Density-matrix bounds for carbon trioxide (CO₃) as the C–O1 bond stretches, (10e, 9o)

The model geometry is planar C2v, with these bond lengths in Å: C–O1 1.16; C–O2, C–O3 1.31; O2–O3 1.47. From there C–O1 is set to r = 1, 1.16, 1.4, 1.7, 2, 2.3 and 2.9 Å, the pieces moving rigidly. At each point H is the Coulomb Hamiltonian of 10 electrons in the 9 natural orbitals of a ¹A₁ CASSCF/STO-3G solution, with 10 inner orbitals (6 a₁, 1 a₂, 3 b₂) kept full. This finite model is defined by its integrals in double precision, and its lower bounds say nothing about the continuum.

Orbitals at 1.16 Å (C2v labels; main atomic weights):
1 (b₁): π(C–O, O–O); O2/O3 2p 84%, C 2p 16%
2 (a₁): σ(C–O); C 2s 35%, O2/O3 2p 32%, O1 2p 32%
3 (a₁): σ(C–O); O2/O3 2p 35%, O1 2p 32%, C 2p 32%
4 (b₂): σ(C–O2, C–O3); O2/O3 2p 65%, C 2p 22%
5 (b₁): π(C–O1); O1 2p 64%, C 2p 30%
6 (b₁): π*(C–O1); C 2p 54%, O1 2p 36%
7 (a₁): σ*(C–O); C 2s 59%, O2/O3 2p 19%
8 (b₂): σ*(C–O2, C–O3); C 2p 56%, O2/O3 2p 30%
9 (a₁): σ*(C–O); C 2p 55%, O1 2p 14%, O2/O3 2p 13%

E(r) is H's lowest singlet eigenvalue, in millihartree (mEh) from −258.795 hartree. The correlation energy will mean its depth below the restricted Hartree–Fock solution of H that is reached from Φ, the closed-shell determinant of these orbitals with most weight in that state. How do the lower bounds hold up along this path, and do MP2 or coupled cluster fall below them?

Energy bounds are rounded outwards (lower ones down, upper ones up), and MP2, CCSD and CCSD(T) energies towards E. The bounds' gaps, and the percentages that follow, come from the printed numbers.

⟨H⟩ is linear in the one- and two-electron density matrices (the moments), so its minimum under conditions that every state obeys is a lower bound, here certified in interval arithmetic. The minimizing moments are called the optimum. With annihilators a, occupations n = a†a and their total N, ⟨B†B⟩ ≥ 0 for any linear combination B of monomials aa (D), a†a† (Q) or a†a (G). For aaa (T1) or a†aa (T2), the three-electron terms cancel in ⟨B†B + BB†⟩ ≥ 0. The moments are spin-invariant, and obey the sum rules ⟨X(N − 10)⟩ = ⟨XS_z⟩ = 0 for X = 1 or a†a.

Full CI gives the trial state Ψ (¹A₁), which is numerically exact, so the gaps below are the lower bounds' own slack.
r | natural occupations | weight of Φ | correlation energy | E ≤
1 Å | 1.99 1.99 1.98 1.97 1.96 0.05 0.03 0.02 0.01 | 0.95 | 98.4 | 25.071
1.16 Å | 1.99 1.98 1.98 1.97 1.93 0.08 0.03 0.03 0.01 | 0.93 | 120 | −121.913
1.4 Å | 1.99 1.98 1.97 1.95 1.85 0.16 0.05 0.03 0.02 | 0.88 | 163 | −114.978
1.7 Å | 1.99 1.98 1.97 1.88 1.71 0.30 0.13 0.03 0.02 | 0.78 | 176 | −25.39
2 Å | 1.99 1.98 1.96 1.71 1.52 0.46 0.32 0.04 0.02 | 0.64 | 136 | 49.30
2.3 Å | 1.98 1.98 1.97 1.68 1.36 0.62 0.35 0.04 0.02 | 0.53 | 114 | 83.90
2.9 Å | 1.99 1.98 1.97 1.96 1.06 0.94 0.05 0.04 0.02 | 0.50 | 123 | 84.420

Lower bounds, with each gap as a share of the correlation energy:
r | DQ | DQG | DQG+T1 | DQG+T1+T2
1 Å | −351 (382%) | 9.04 (16%) | 19.19 (6.0%) | 24.623 (0.46%)
1.16 Å | −536 (345%) | −140.36 (15%) | −128.88 (5.8%) | −122.467 (0.46%)
1.4 Å | −697 (357%) | −140.3 (16%) | −125.28 (6.3%) | −116.189 (0.74%)
1.7 Å | −989 (548%) | −59.2 (19%) | −39.78 (8.2%) | −28.09 (1.5%)
2 Å | −1143 (877%) | 10.1 (29%) | 33.69 (11%) | 45.71 (2.6%)
2.3 Å | −1215 (1139%) | 47.1 (32%) | 69.15 (13%) | 80.49 (3.0%)
2.9 Å | −1320 (1142%) | 66.76 (14%) | 78.42 (4.9%) | 83.682 (0.60%)
mean seconds | 0.3 | 0.4 | 1.0 | 6.2

Next is the DQG optimum, uncertified. An eigenvalue is the least value of a condition's mean square over B with coefficients of norm 1 (– if above −10⁻⁵). At 2 Å, 2.3 Å and 2.9 Å another singlet is so close that the optimum may resemble a mixture of states.
r | DQG gap | largest difference from Ψ's occupations | T1 eigenvalue | T2 eigenvalue | gap closed by T1
1 Å | 16.031 | 0.0071 | −0.0074 | −0.011 | 63%
1.16 Å | 18.447 | 0.0085 | −0.0072 | −0.011 | 62%
1.4 Å | 25.322 | 0.012 | −0.012 | −0.018 | 59%
1.7 Å | 33.81 | 0.019 | −0.024 | −0.037 | 57%
2 Å | 39.2 | 0.034 | −0.054 | −0.072 | 60%
2.3 Å | 36.8 | 0.14 | −0.074 | −0.10 | 60%
2.9 Å | 17.66 | 0.16 | −0.027 | −0.043 | 66%

At 1.16 Å, Ψ has the leading weights |222220000⟩ 0.928, |222202000⟩ 0.027, |222020020⟩ 0.0049 (digits are occupations of that point's natural orbitals, in order). The DQG optimum violates T1, for example on orbitals 2 [σ(C–O)], 4 [σ(C–O2, C–O3)], 7 [σ*(C–O)] and 8 [σ*(C–O2, C–O3)]. Take B₁ = a₈↓a₈↑a₇↑ and B₂ = a₈↑a₄↑a₂↓ (braces are anticommutators).
rounded mean of | Ψ | DQG
{B₁†, B₁} = n₇↑n₈↑n₈↓ + (1−n₇↑)(1−n₈↑)(1−n₈↓) = 1 − n₇↑ − n₈↑ − n₈↓ + n₇↑n₈↑ + n₇↑n₈↓ + n₈↑n₈↓ | 0.9686 | 0.9757
{B₂†, B₂} = n₂↓n₄↑n₈↑ + (1−n₂↓)(1−n₄↑)(1−n₈↑) | 0.0028 | −0.0004
{B₁†, B₂} = −[n₈↑ + (1−n₈↑)]a†₇↑a†₈↓a₄↑a₂↓ = −a†₇↑a†₈↓a₄↑a₂↓ | −0.0259 | −0.0381
The last column's −0.0004 for B₂ is already impossible, and the cross term makes it worse. For B = B₁ + 15B₂, ⟨B†B + BB†⟩ = 0.9757 − 225×0.0004 − 30×0.0381 = −0.2573, against 0.8216 in Ψ. Alone, this 2×2 block gives E ≥ −140.25, closing 0.6% of the gap.

That optimum also violates T2, for example on orbitals 3 [σ(C–O)], 4 [σ(C–O2, C–O3)], 7 [σ*(C–O)], 8 [σ*(C–O2, C–O3)] and 9 [σ*(C–O)]. Take B₁ = a†₈↓a₉↑a₇↑ and B₂ = a†₄↓a₉↑a₃↑.
rounded mean of | Ψ | DQG
{B₁†, B₁} = n₇↑(1−n₈↓)n₉↑ + (1−n₇↑)n₈↓(1−n₉↑) = n₈↓ − n₇↑n₈↓ + n₇↑n₉↑ − n₈↓n₉↑ | 0.0091 | 0.0059
{B₂†, B₂} = n₃↑(1−n₄↓)n₉↑ + (1−n₃↑)n₄↓(1−n₉↑) | 0.0053 | 0.0019
{B₁†, B₂} = [n₉↑ + (1−n₉↑)]a†₄↓a†₇↑a₈↓a₃↑ = a†₄↓a†₇↑a₈↓a₃↑ | −0.0035 | −0.0049
In the last column the cross term's size exceeds the Cauchy–Schwarz limit √(0.0059×0.0019) = 0.0033. For B = B₁ + B₂, ⟨B†B + BB†⟩ = 0.0059 + 0.0019 − 2×0.0049 = −0.0020, against 0.0074 in Ψ. Alone, this 2×2 block gives E ≥ −140.30, closing 0.3% of the gap.

At 2 Å, where the DQG gap is largest in mEh, Ψ has the leading weights |222220000⟩ 0.642, |222111100⟩ 0.109, |222202000⟩ 0.099. The DQG optimum violates T1, for example on orbitals 5 [π(C–O1)], 6 [π*(C–O1)] and 7 [σ*(C–O1)]. Take B₁ = a₇↓a₇↑a₆↑ and B₂ = a₆↑a₅↓a₅↑.
rounded mean of | Ψ | DQG
{B₁†, B₁} = n₆↑n₇↑n₇↓ + (1−n₆↑)(1−n₇↑)(1−n₇↓) = 1 − n₆↑ − n₇↑ − n₇↓ + n₆↑n₇↑ + n₆↑n₇↓ + n₇↑n₇↓ | 0.699 | 0.736
{B₂†, B₂} = n₅↑n₅↓n₆↑ + (1−n₅↑)(1−n₅↓)(1−n₆↑) | 0.023 | 0.003
{B₁†, B₂} = [n₆↑ + (1−n₆↑)]a†₇↑a†₇↓a₅↓a₅↑ = a†₇↑a†₇↓a₅↓a₅↑ | −0.111 | −0.125
In the last column the cross term's size exceeds the Cauchy–Schwarz limit √(0.736×0.003) = 0.047. For B = B₁ + 4B₂, ⟨B†B + BB†⟩ = 0.736 + 16×0.003 − 8×0.125 = −0.216, against 0.179 in Ψ. Alone, this 2×2 block gives E ≥ 10.7, closing 1.5% of the gap.

That optimum also violates T2, for example on orbitals 3 [σ(C–O2, C–O3)], 5 [π(C–O1)] and 8 [σ*(C–O2, C–O3)]. For B = a†₅↓a₈↑a₃↑, {B†, B} = n₃↑(1−n₅↓)n₈↑ + (1−n₃↑)n₅↓(1−n₈↑) = n₅↓ − n₃↑n₅↓ + n₃↑n₈↑ − n₅↓n₈↑ has the mean 0.004 in Ψ, but −0.009 in that optimum. Alone, this inequality gives E ≥ 10.4, closing 0.8% of the gap.

At 2.9 Å, Ψ has the leading weights |222220000⟩ 0.504, |222202000⟩ 0.444, |222020200⟩ 0.0067. The DQG optimum violates T2, for example on orbitals 4 [on C], 5 [O1 2pπ], 6 [O1 2p] and 7 [π*(C–O2, C–O3)]. Take B₁ = a†₇↓a₅↓a₅↑, B₂ = a†₇↓a₆↓a₆↑ and B₃ = a†₄↑a₆↑a₅↑.
rounded mean of | Ψ | DQG
{B₁†, B₁} = n₅↑n₅↓(1−n₇↓) + (1−n₅↑)(1−n₅↓)n₇↓ = n₇↓ + n₅↑n₅↓ − n₅↑n₇↓ − n₅↓n₇↓ | 0.530 | 0.397
{B₂†, B₂} = n₆↑n₆↓(1−n₇↓) + (1−n₆↑)(1−n₆↓)n₇↓ | 0.470 | 0.295
{B₃†, B₃} = (1−n₄↑)n₅↑n₆↑ + n₄↑(1−n₅↑)(1−n₆↑) | 0.000 | 0.119
{B₁†, B₂} = [(1−n₇↓) + n₇↓]a†₅↑a†₅↓a₆↓a₆↑ = a†₅↑a†₅↓a₆↓a₆↑ | −0.499 | −0.347
{B₁†, B₃} = [n₅↑ + (1−n₅↑)]a†₄↑a†₅↓a₇↓a₆↑ = a†₄↑a†₅↓a₇↓a₆↑ | −0.005 | −0.106
{B₂†, B₃} = −[n₆↑ + (1−n₆↑)]a†₄↑a†₆↓a₇↓a₅↑ = −a†₄↑a†₆↓a₇↓a₅↑ | 0.004 | 0.038
For B = 2B₁ + 2B₂ + B₃, the last column gives ⟨B†B + BB†⟩ = 4×0.397 + 4×0.295 + 0.119 − 8×0.347 − 4×0.106 + 4×0.038 = −0.161, against 0.004 in Ψ. Alone, this 3×3 block, the better of two tried, gives E ≥ 66.87, closing 0.6% of the gap.

MP2, CCSD (iterated from the CISD amplitudes) and CCSD(T) are floating-point values for the same H, on the restricted Hartree–Fock solution that Φ relaxes to.
r | HOMO–LUMO gap (hartree) | MP2 | CCSD | CCSD(T)
1 Å | 0.80 | 42.9 | 27.2 | 25.43
1.16 Å | 0.74 | −95.6 | −118.9 | −121.30
1.4 Å | 0.57 | −76.5 | −108.0 | −113.36
1.7 Å | 0.49 | 61.5 | −6.2 | −21.1
2 Å | 0.53 | 120.4 | 62.8 | 55.7
2.3 Å | 0.58 | 136.5 | 88.6 | 85.63
2.9 Å | 0.62 | 146.1 | 86.9 | 84.95
All the values shown lie above the upper bounds, and so above E.

One point's lower bound and another's upper bound enclose E(2.9 Å) − E(1.16 Å), which the trial energies put at 206.333.
conditions | at least | at most | width over that
DQG | 66.76 − (−121.913) = 188.673 | 84.420 − (−140.36) = 224.78 | 17%
DQG+T1 | 78.42 − (−121.913) = 200.333 | 84.420 − (−128.88) = 213.3 | 6.3%
DQG+T1+T2 | 83.682 − (−121.913) = 205.595 | 84.420 − (−122.467) = 206.887 | 0.63%
DQG+T1+T2 proves that 1.16 Å is the lowest of these points in this orbital space, whereas DQG+T1 cannot rule out 1.4 Å.